The Ising ferromagnet in a field on a three-dimensional net with coordination 3, 4 and 7, from its Lee–Yang zeros

The infinite net has sites A, B and C in each cell (r₁,r₂,r₃). The bonds are A–B, A–B(−1,0,0), A–C(0,−1,0), B–B(1,0,0), B–B(0,0,1), B–C, C–C(0,0,1) and their translates, where a bare letter means cell 0. Relative to all spins up, each bond of unlike spins has weight u = e^(−2βJ) = 1/2, and each down spin z = e^(−2βh) = 1/3. Bound p = lim (ln Z)/N per site.

Bounds are rounded outwards (lower ones down, upper ones up), and the table's gaps come from the printed numbers.

By Lee and Yang all zeros lie at z = e^(iθ), so p is the mean of g(x) = ½ ln(4/9 + (1/3)x) over x = 2 − 2cos θ in [0, 4], and g's derivatives alternate in sign. The cluster expansion p = Σ bₖzᵏ gives cₖ = ⟨cos kθ⟩ = −k bₖ, and then ⟨x⟩ = 2 − 2c₁, ⟨x²⟩ = 6 − 8c₁ + 2c₂, and so on.

A cell has one site of coordination 3, one site of coordination 4 and one site of coordination 7, seven bonds, one triangle and two four-rings. Expanding the density of down spins on Weitz's tree of self-avoiding walks gives, per cell of three sites:
3b₁ = u³ + u⁴ + u⁷, so c₁ = −25/384
3b₂ = u⁵ + (1/2)u⁶ − u⁷ + (1/2)u⁸ + u⁹ − 2u¹⁰ − u¹¹ + 2u¹² − (5/2)u¹⁴, so c₂ ≈ −0.02203
3b₃ = 2u⁷ − (11/3)u⁹ + 2u¹⁰ + 2u¹¹ − (20/3)u¹² + 4u¹³ + 9u¹⁴ − 14u¹⁵ − 9u¹⁶ + 16u¹⁷ + 5u¹⁸ − 16u¹⁹ + (31/3)u²¹, so c₃ ≈ −0.01035
3b₄ = u⁸ + 3u⁹ − (9/2)u¹⁰ − 9u¹¹ + (61/4)u¹² + 5u¹³ − (53/2)u¹⁴ + 25u¹⁵ + (69/4)u¹⁶ − 78u¹⁷ + (37/2)u¹⁸ + 109u¹⁹ − 91u²⁰ − 103u²¹ + (301/2)u²² + 79u²³ − 147u²⁴ − 31u²⁵ + 118u²⁶ − (209/4)u²⁸, so c₄ ≈ −0.005738
3b₅ = 3u¹⁰ + 2u¹¹ − 19u¹² + u¹³ + 62u¹⁴ − (159/5)u¹⁵ − 98u¹⁶ + 145u¹⁷ + 7u¹⁸ − 344u¹⁹ + (1446/5)u²⁰ + 373u²¹ − 796u²² − 33u²³ + 1292u²⁴ − 580u²⁵ − 1379u²⁶ + 1280u²⁷ + 1111u²⁸ − 1579u²⁹ − 681u³⁰ + 1344u³¹ + 209u³² − 872u³³ + (1476/5)u³⁵, so c₅ ≈ −0.002491
The next cₖ are about −0.00172, −0.00117, −0.000909.

For k = 0, 1, …, the moments mₖ = ⟨xᵏ⟩ begin 1, 409/192, 159173/24576, then about 21.7094, 76.2120, 274.878. The means of (4 − x)xᵏ begin 359/192, 16745/8192, then about 4.19763, 10.6257, 29.9701. These means, and the rules and series below, use the unrounded cₖ.

A Gauss, Radau or Lobatto rule replaces the spectrum by a few weighted nodes with the same moments up to order K, fixing none, one or both ends of x's range as nodes. The others are the roots of a polynomial that is orthogonal under the weight which vanishes at those ends. The rule integrates a Hermite interpolant of g, whose remainder has one sign, so rules with a node at 0 give lower bounds and the others upper bounds.
K = 1: Lobatto gives (359/768) g(0) + (409/768) g(4) ≈ −0.190 + 0.153, so p ≥ −0.037.
   Gauss gives g(409/192), so p ≤ 0.072.
K = 2: Radau gives 0.2994 g(0) + 0.70063 g(3.0404) ≈ −0.1214 + 0.1321, so p ≥ 0.010.
   Radau gives 0.6432 g(1.093) + 0.3568 g(4) ≈ −0.068 + 0.103, so p ≤ 0.035.
K = 3: Lobatto gives 0.218605 g(0) + 0.51138 g(2.0536) + 0.27001 g(4) ≈ −0.08864 + 0.03102 + 0.07768, so p ≥ 0.0200.
   Gauss, from the roots of x² − 4.0808x + 2.2162, gives 0.4678 g(0.6450) + 0.53218 g(3.4358) ≈ −0.09739 + 0.12335, so p ≤ 0.0260.
K = 4: Radau, from the roots of x² − 5.0593x + 5.1913, gives 0.17157 g(0) + 0.39849 g(1.4306) + 0.42994 g(3.6287) ≈ −0.06957 − 0.01633 + 0.10817, so p ≥ 0.0222.
   Radau, from the roots of x² − 3.07525x + 1.11691, gives 0.36514 g(0.42076) + 0.41834 g(2.6545) + 0.21652 g(4) ≈ −0.09798 + 0.05954 + 0.06229, so p ≤ 0.0239.

Gaps are relative to the last row's midpoint, p ≈ 0.0231.
K | p ≥ | p ≤ | gap/p
5 | 0.02285 | 0.02329 | 1.9%
6 | 0.02301 | 0.02314 | 0.56%
7 | 0.023055 | 0.023092 | 0.16%
8 | 0.023068 | 0.023079 | 0.048%
These rules and 8 exact moments took 2 s. Up to K = 1 the lower rules don't beat the trivial p ≥ 0. The cluster expansion begins with about 0.02170 + 0.001224 + 0.0001278 + 1.771×10⁻⁵ ≈ 0.02307. Over a range of z, until the bounds grow wide, K = 8 gives:
z | p ≥ | p ≤
1/10 | 0.006624 | 0.006625
1/4 | 0.017024 | 0.017026
1/3 | 0.023068 | 0.023079
1/2 | 0.03564 | 0.03605

The magnetization is M = ⟨(8/9)/(4/9 + (1/3)x)⟩. That function's derivatives have the opposite signs, so the K = 8 rules swap sides and give 0.95066 ≤ M ≤ 0.95087. Using only |cₖ| ≤ 1 beyond order 8 would leave a gap of 1.6×10⁻⁵ in p, 1.5 times the one in the row K = 8.